Moment hierarchy for the mixed-spin (1, 1/2) Heisenberg model on a bond-depleted triangular lattice, J = (1, 0.4)

Spins 1 (A sites) and 1/2 (B sites) sit on an infinite triangular lattice with 1/6 of its bonds removed. Its 2D cell has two sites (A, B), and A(1,0) is A shifted by (1,0) cells. Each cell's five bonds form two symmetry classes:
class 1, J₁ = 1: A–A(1,0) (making chains)
class 2, J₂ = 0.4: A–B, A–B(−1,0), A–B(0,−1), A–B(−1,−1) (making a connected net)
H = Σ J Sᵢ·Sⱼ counts each bond once, with ħ = 1. Bound the ground-state energy per site, e.

Bounds and proved ranges are rounded outwards (lower ends down, upper ends up), and a tiny safety margin can shift even round values. Gaps and percentages come from the printed numbers.

Let c₁, c₂ be the means of ⟨S·S⟩ over each class. Then e = 0.5 c₁ + 0.8 c₂. Squares give a first bound. Their four-spin terms cancel by S×S = iS, and an unbonded pair is given its extreme S·S.
Let S be A's spin, and L₁ the sum over A(1,0), A(−1,0) and L₂ the sum over B, B(−1,0), B(0,−1), B(−1,−1). For U = −3.41 S − L₁ − 0.56 L₂ + iS×(L₁ + 0.56 L₂) and V = 3.41 + S·(L₁ + 0.56 L₂),
  0 ≤ U†·U + V² = 34.8843 + 17.46 S·L₁ + 10.5168 S·L₂ + 3L₁² + 3.36 L₁·L₂ + 0.9408 L₂².
On average S·L₁ = 2c₁, S·L₂ = 4c₂, L₁² ≤ 6, L₁·L₂ ≤ 2 + 4c₂ and L₂² ≤ 6, so 34.92 c₁ + 55.5072 c₂ ≥ −65.2491.
Multiplying by 0.01432 gives e ≥ −0.93437 + R, with the remainder R = −0.00006 c₁ + 0.00514 c₂ (rounded away from zero). Since c₁ ≤ 1 and c₂ ≥ −1, R ≥ −0.0052. So e ≥ −0.9396.

Any state bounds e from above. These repeat a unit along the given cell vectors, perhaps with commuting or disjoint gates on top, so that interval arithmetic can evaluate them on the infinite lattice.
optimized unit | repeated by | e ≤
four unentangled spins | (2,0) (0,1) | −0.54 + 10⁻⁶
four spins with 10 commuting gates exp(−iθSᶻSᶻ), one a bond, in local axes | (2,0) (0,1) | −0.6834
two 12-site clusters | (3,2) (3,−2) | −0.6910
two 12-site clusters joined by six 3-site gates | (3,2) (3,−2) | −0.7232

The matrix ⟨P†Q⟩ over any list of operators is positive semidefinite in every state. A ground state averaged over symmetries keeps its energy, so entries can be equated under translations and 4 point operations, and many vanish or coincide by spin symmetries and time reversal. Optimizing over the remaining entries, or moments, is a semidefinite program, whose dual certificate is verified in interval arithmetic. Lists are centred on A and B, with 1 included, and reach is the sum of an operator's sites' distances from the centre, in bonds. For example, with A, A(1,0), B as sites 0 to 2, the matrix's real part, summed over components, includes
P \ Q | S₀ | S₁ | S₂ | iS₀×S₁ | iS₀×S₂
S₀ | 2 | c₁ | c₂ | −c₁ | −c₂
S₁ | c₁ | 2 | c₂ | c₁ | 0
S₂ | c₂ | c₂ | 3/4 | 0 | c₂
iS₀×S₁ | −c₁ | c₁ | 0 | 4 − c₁ − ⟨(S₀·S₁)²⟩ | 2c₂ − Re⟨(S₀·S₁)(S₀·S₂)⟩
iS₀×S₂ | −c₂ | 0 | c₂ | 2c₂ − Re⟨(S₀·S₁)(S₀·S₂)⟩ | 1 − (1/2)c₂

rung | operators added (how many at each centre) | moments | e ≥ | relative gap to −0.7232 | uncertified c₁, c₂ | seconds
1 | Sᵢ to reach 1 (7+5) | 9 | −1.1201 | 55% | −1.76, −0.30 | <0.1
2 | Sᵢ to reach 3 (37+35) | 56 | −1.1201 | 55% | −1.76, −0.30 | <0.1
3 | Sᵢ·Sⱼ on bonds to reach 5 (62+54) | 214 | −1.1032 | 53% | −1.91, −0.19 | 0.1
4 | Sᵢ×Sⱼ on bonds to reach 5 (62+54) | 514 | −0.8174 | 13% | −1.31, −0.20 | 0.6
5 | rank-2 SᵢSⱼ on bonds to reach 5 (62+54) | 514 | −0.8174 | 13% | −1.31, −0.20 | 0.8
6 | products of spins two steps apart to reach 2 (69+48) | 1213 | −0.7960 | 10% | −1.29, −0.19 | 2
7 | three-spin products to reach 2 (60+24) | 1391 | −0.7826 | 8.2% | −1.30, −0.17 | 3
8 | Sᵢ·Sⱼ on bonds to reach 6 (74+72); Sᵢ×Sⱼ on bonds to reach 6 (74+72); rank-2 SᵢSⱼ on bonds to reach 6 (74+72); three-spin products to reach 4 (212+152) | 4315 | −0.7786 | 7.7% | −1.29, −0.17 | 36
Rank 2 is the symmetric traceless part of the tensor product, and pairs two steps apart get all three products. Three-spin products live on connected triples, as Sᵢ(Sⱼ·Sₖ) and Sᵢ·(Sⱼ×Sₖ). The levels of a two-arm star require 2c₁ ≥ −3, but rungs 1, 2 and 3 have −3.52, −3.52 and −3.82. Rung 4 has −2.62.

Starting from rung 7's −0.7826, each group of operators is either dropped or extended by one shell, and the extensions' gains were used to choose rung 8:
operators | e ≥ if dropped | next reach (how many) | moments | e ≥ if extended
Sᵢ | −0.8098 | 4 (61+59) | 1744 | −0.7826
Sᵢ·Sⱼ on bonds | −0.7880 | 6 (74+72) | 1487 | −0.7825
Sᵢ×Sⱼ on bonds | −0.8232 | 6 (74+72) | 1582 | −0.7824
rank-2 SᵢSⱼ on bonds | −0.7826 | 6 (74+72) | 1678 | −0.7826
products of spins two steps apart | −0.7867 | 3 (141+96) | 1878 | −0.7817
three-spin products | −0.7960 | 3 (124+88) | 1972 | −0.7801
Dropping Sᵢ×Sⱼ on bonds costs most, 0.0406 or 68% of that rung's gap. Of the extensions that were run, that of three-spin products gains most, 0.0025 or 4.2% of that rung's gap.

Rung 8 raises the −0.9396 worked out above to −0.7786, with a separate certificate that isn't printed. So −0.7786 ≤ e ≤ −0.7232, which is 0.1832 to 0.2386 below the unentangled state's −0.54. Diagonalizing 12 sites with periods (2,1) (2,−2) gives an uncertified −0.7530. Minimizing and maximizing a mean under rung 7 and e ≤ −0.7232 bounds it too.
symmetry-averaged mean | rung 8, uncertified | best trial state | proved range
c₁ | −1.293 | −1.288 | −1.438 to −0.911
c₂ | −0.165 | −0.099 | −0.335 to −0.005
S·S on A–A(0,1) (2 steps) | 0.062 | not run | −0.983 to 0.947
S·S on A–B(1,0) (2 steps) | 0.123 | not run | −0.234 to 0.431
S·S on A–B(0,1) (3 steps) | −0.102 | not run | −0.364 to 0.310
S·S on A–B(2,0) (3 steps) | −0.036 | not run | −0.640 to 0.417
S·S on A–A(0,2) (4 steps) | 0.293 | not run | not run

At other values of J₂, rung 7 and a state with commuting gates, its repeating unit and angles chosen afresh for each row, give these bounds, beside the rung's uncertified means:
J₂ | e ≥ | e ≤ | relative gap | c₁ | c₂ | S·S on A–A(0,1)
−0.2 | −0.7320 | −0.6484 | 13% | −1.41 | 0.06 | 0.01
0 | −0.7189 | −0.6394 | 12% | −1.44 | 0.00 | 0.00
0.2 | −0.7341 | −0.6497 | 13% | −1.41 | −0.08 | 0.02
0.6 | −0.8694 | −0.7432 | 17% | −1.10 | −0.26 | 0.17
0.8 | −0.9909 | −0.8298 | 19% | −0.90 | −0.34 | 0.24
1.2 | −1.2926 | −1.0812 | 20% | −0.64 | −0.40 | 0.36